Critical couplings of the tail 1/r⁵ + 4/r¹⁰ outside a hard core in two dimensions, from Birman–Schwinger traces

In the continuum in two dimensions, H = −∇² − g v(r) (ħ = 1, mass ½), with v(r) = 1/r⁵ + 4/r¹⁰ outside a hard core at r = 1, where the wavefunction vanishes. Bound states with |m| = 1 appear at couplings g₁ < g₂ < …. Bound the first two from the sums Tₙ = Σⱼ gⱼ⁻ⁿ, then repeat for |m| = 2 and for |m| = 3.

Bounds are rounded outwards (lower ones down, upper ones up). Percentages come from the printed numbers.

At zero energy the decaying radial function is f/r, with f″ − f′/r = −g v f and f(∞) = 1. It fits the core when the Jost function D(g) = f(1) vanishes. In f = Σ(−g)ⁿfₙ, with f₀ = 1, the step from v fₙ to fₙ₊₁ turns r^(−p) into r^(2−p)/((p − 2)p). With D = Σ(−g)ⁿdₙ:

v f₀ = 1/r⁵ + 4/r¹⁰
f₁ = 1/(15r³) + 1/(20r⁸)
d₁ = 1/15 + 1/20 = 7/60 ≈ 0.1166667
v f₁ = 1/(15r⁸) + 19/(60r¹³) + 1/(5r¹⁸)
f₂ = 1/(720r⁶) + 19/(8580r¹¹) + 1/(1440r¹⁶)
d₂ = 1/720 + 19/8580 + 1/1440 = 59/13728 ≈ 0.004297786
v f₂ = 1/(720r¹¹) + 10/(1287r¹⁶) + 1967/(205920r²¹) + 1/(360r²⁶)
f₃ = 1/(71280r⁹) + 5/(144144r¹⁴) + 281/(11737440r¹⁹) + 1/(224640r²⁴)
d₃ = 1/71280 + 5/144144 + 281/11737440 + 1/224640 = 15205/197188992 ≈ 0.00007710877
d₄ ≈ 8.171136×10⁻⁷, d₅ ≈ 5.712094×10⁻⁹, d₆ ≈ 2.830706×10⁻¹¹

Decimals are shown rounded, and later steps use unrounded values. D is the determinant Π(1 − g/gⱼ) of a positive kernel, so T₁ = d₁, T₂ = d₁T₁ − 2d₂, and so on by Newton's identities:

T₂ = 49/3600 − 59/6864 = 1291/257400 ≈ 0.005015540
T₃ = 9037/15444000 − 413/823680 + 15205/65729664 = 143813/456456000 ≈ 0.0003150643
T₄ ≈ 0.000036757504 − 0.000021555715 + 8.996023×10⁻⁶ − 3.268454×10⁻⁶ ≈ 0.00002092936
T₅ ≈ 1.407652×10⁻⁶, T₆ ≈ 9.496871×10⁻⁸

Positivity means Tₙ^(−1/n) < g₁ < Tₙ₋₁/Tₙ. By Bonferroni's inequalities, the first zero of D cut off at order n is a lower bound for odd n and an upper one for even n. A validated node count gives 14.805830 < g₁ < 14.805831, and brackets give each printed bound's relative error, from the middle of that interval.

n | Tₙ^(−1/n) | Tₙ₋₁/Tₙ | zero at order n
1 | 8.5 (43%) | none | 8.5 (43%)
2 | 14.12 (4.6%) | 23.3 (57%) | none
3 | 14.69 (0.78%) | 16.0 (8.1%) | 13.93 (5.9%)
4 | 14.784 (0.15%) | 15.06 (1.7%) | 14.94 (0.91%)
5 | 14.8013 (0.031%) | 14.869 (0.43%) | 14.7966 (0.062%)
6 | 14.8048 (0.0070%) | 14.823 (0.12%) | 14.80634 (0.0034%)

Four traces also define a 2×2 Ritz problem, (T₁ − gT₂)(T₃ − gT₄) = (T₂ − gT₃)², or g² − 150.9753g + 2033.095 = 0. Its roots G₁ ≈ 14.946 and G₂ ≈ 136.03 give g₁ ≤ 14.95, 1.8 times closer than T₃/T₄, and g₂ ≤ 136.1. Taking G₂⁻⁴ ≈ 2.92×10⁻⁹ out of T₄ raises that trace's bound from 14.78464 to g₁ ≥ 14.78516, which removes 2.5% of its error. Taking G₁⁻² ≈ 0.0044766 out of T₂ gives g₂ ≥ 43.0, which is 21% below the node count's g₂ ≈ 54.451.

For |m| = 2, the divisor is (p − 2)(p + 2):
v f₀ = 1/r⁵ + 4/r¹⁰
f₁ = 1/(21r³) + 1/(24r⁸)
d₁ = 1/21 + 1/24 = 5/56 ≈ 0.08928571
v f₁ = 1/(21r⁸) + 13/(56r¹³) + 1/(6r¹⁸)
f₂ = 1/(1260r⁶) + 13/(9240r¹¹) + 1/(1920r¹⁶)
d₂ = 1/1260 + 13/9240 + 1/1920 = 1207/443520 ≈ 0.002721411
v f₂ = 1/(1260r¹¹) + 127/(27720r¹⁶) + 303/(49280r²¹) + 1/(480r²⁶)
f₃ = 1/(147420r⁹) + 127/(6985440r¹⁴) + 303/(21535360r¹⁹) + 1/(322560r²⁴)
d₃ = 1/147420 + 127/6985440 + 303/21535360 + 1/322560 ≈ 0.00004213409
d₄ ≈ 3.957033×10⁻⁷
T₂ = 25/3136 − 1207/221760 = 1963/776160 ≈ 0.002529118
T₃ = 1963/8692992 − 1207/4967424 + 10701193/84659807232 = 367805/3367151424 ≈ 0.0001092333
T₄ ≈ 9.7529716×10⁻⁶ − 6.8827676×10⁻⁶ + 3.7619727×10⁻⁶ − 1.5828133×10⁻⁶ ≈ 5.049363×10⁻⁶
Then g² − 208.1897g + 4002.906 = 0, so 21.096 ≤ g₁ ≤ 21.44 and, from T₂, 53.2 ≤ g₂ ≤ 187.

For |m| = 3, the divisor is (p − 2)(p + 4):
v f₀ = 1/r⁵ + 4/r¹⁰
f₁ = 1/(27r³) + 1/(28r⁸)
d₁ = 1/27 + 1/28 = 55/756 ≈ 0.07275132
v f₁ = 1/(27r⁸) + 139/(756r¹³) + 1/(7r¹⁸)
f₂ = 1/(1944r⁶) + 139/(141372r¹¹) + 1/(2464r¹⁶)
d₂ = 1/1944 + 139/141372 + 1/2464 = 19375/10178784 ≈ 0.001903469
d₃ ≈ 0.00002605938, d₄ ≈ 2.206991×10⁻⁷
T₂ = 3025/571536 − 19375/5089392 = 9925/6679827 ≈ 0.001485817
T₃ = 49625/459086292 − 96875/699560064 + 95252273/1218400444800 ≈ 0.00004779339
T₄ ≈ 3.477032×10⁻⁶ − 2.828206×10⁻⁶ + 1.895854×10⁻⁶ − 8.827964×10⁻⁷ ≈ 1.661884×10⁻⁶
Then g² − 269.6184g + 6859.783 = 0, so 27.852 ≤ g₁ ≤ 28.45 and, from T₂, 63.2 ≤ g₂ ≤ 242.

In these two cases node counts give g₁ ≈ 21.144 and 27.941, and g₂ ≈ 69.481 and 84.579, so g₂/g₁ goes from 3.68 to 3.29 and 3.03. Bargmann's 1/T₁ now falls short of g₁ by 47% and 51%, and T₂^(−1/2) by 6.0% and 7.2%. Since 28.45 < 43.0, the first |m| = 3 level binds before the second |m| = 1 level.